Lower bounds from spin-reflection positivity for a complete bipartite graph of 4 and 5 sites in the attractive Hubbard model

The nine sites have one orbital each, and the 20 bonds are 4–5, 1–5, 1–6, 1–7, 1–8, 1–9, 2–5, 2–6, 2–7, 2–8, 2–9, 3–5, 3–6, 3–7, 3–8, 3–9, 4–6, 4–7, 4–8 and 4–9. The Hamiltonian is H = −t Σ hᵢⱼ + Σ εᵢnᵢ + U Σ nᵢ↑nᵢ↓, where hᵢⱼ = Σσ (c†ᵢσ cⱼσ + h.c.) hops along a bond. Here t = 1 and U = −2, so energies are in units of t. The site energy εᵢ is −3 on site 2, and 0 elsewhere.

E(N) is the lowest energy of this finite lattice model with N electrons. We certify E(6) and its even neighbours.

Bounds are rounded outwards (lower ones down, upper ones up), unless marked ≈. Differences and percentages come from the printed numbers, and errors marked < are rounded up.

Every multiplet of 6 electrons has a state with three of each spin. Its amplitudes form an 84×84 matrix W, indexed by the up and down occupations a and b. H acts as L(W) = TW + WT + D∘W, where T is the one-body operator for three spinless fermions, ∘ multiplies entries and D(a, b) = −2a·b. So D is minus a Gram matrix.

Replacing a Hermitian W by |W| can't raise that term and changes no other, so some lowest state has W₀ ⪰ 0 (Lieb). If W ≻ 0 and L(W) ⪰ eW, then E(6) tr(W₀W) = tr(W₀L(W)) ≥ e tr(W₀W). This matrix form of Barta's bound needs only 84×84 factorizations for 7,056 amplitudes. The one-electron levels are −5.184, −2.050, 0 (six times) and 4.234. W = 1 has L(W) = 2T − 6, so the lowest three give e ≈ 2×(−7.234) − 6 = −20.468. The best determinant found gives −18.50830 and a converged Lanczos vector −18.82857. Errors below are measured from the latter, as shares of the correlation energy between the two, 0.32027.

The matrix exp(−βT) is a number-projected BCS state, and multiplying its entries by exp(−gD), a Gutzwiller factor, keeps it positive. With tr W² = 1 and δ = 10⁻⁷ added to the diagonal, the largest e and the Rayleigh quotient bracket E(6) (a dash is below −100):

β | g = 0 | g = 0.05 | g = 0.1 | g = 0.2 | g = 0.3
0.3 | [−19.34, −16.7] | [−19.27, −16.5] | [−19.32, −16.3] | [−19.50, −15.7] | [−19.68, −15.0]
0.5 | [−36, −17.95] | [−19.31, −17.91] | [−19.09, −17.8] | [−19.38, −17.4] | [−19.68, −16.8]
0.7 | [–, −18.36] | [−21.6, −18.40] | [−18.98, −18.37] | [−19.39, −18.12] | [−19.79, −17.6]
1.5 | [–, −18.63] | [−30, −18.729] | [−20.6, −18.766] | [−19.44, −18.65] | [−20.1, −18.32]
3 | [–, −18.60] | [−36, −18.71] | [−30, −18.759] | [−31, −18.68] | [−32, −18.37]
10 | [–, −18.60] | [–, −18.70] | [–, −18.758] | [–, −18.68] | [–, −18.38]

The best lower bound here, at β = 0.7 and g = 0.1, errs by 47%, and the best upper bound, at β = 1.5 and g = 0.1, by 20%. The latter state's own lower bound is worse than that of W = 1. Lanczos vectors grown from W = 1 needn't be positive, so δ is tuned for their lower bounds.

steps | least eigenvalue of W | δ | E(6) ≥ | error | E(6) ≤ | error
4 | −0.02 | 0.1 | −19.22 | 122% | −18.200 | 196%
8 | −0.002 | 0.01 | −18.907 | 24% | −18.779 | 15%
12 | −0.002 | 0.01 | −18.94 | 35% | −18.8265 | 0.65%
16 | 6×10⁻⁵ | 0.001 | −18.840 | 3.6% | −18.82857 | <0.004%

After 31 Lanczos steps, W's eigenvalues begin 0.671, 0.671, 0.144, 0.144 and 0.144. With δ = 10⁻⁷ it proves −18.82858 ≤ E(6) ≤ −18.82857, in 0.01 s. Other sectors go the same way.

N | size of W | free electrons | E(N) ≥ | E(N) ≤ | E(N) − E(N − 2)
2 | 9 | −10.368 | −10.9343 | −10.9342 | –
4 | 36 | −14.468 | −16.6908 | −16.6907 | [−5.7566, −5.7564]
6 | 84 | −14.468 | −18.8286 | −18.8285 | [−2.1379, −2.1377]
8 | 126 | −14.468 | −20.9412 | −20.9411 | [−2.1127, −2.1125]
10 | 126 | −14.468 | −22.9070 | −22.9069 | [−1.9659, −1.9657]

So at N = 6 the next pair costs 0.0250 to 0.0254 more than the last, against 0.000 for free electrons.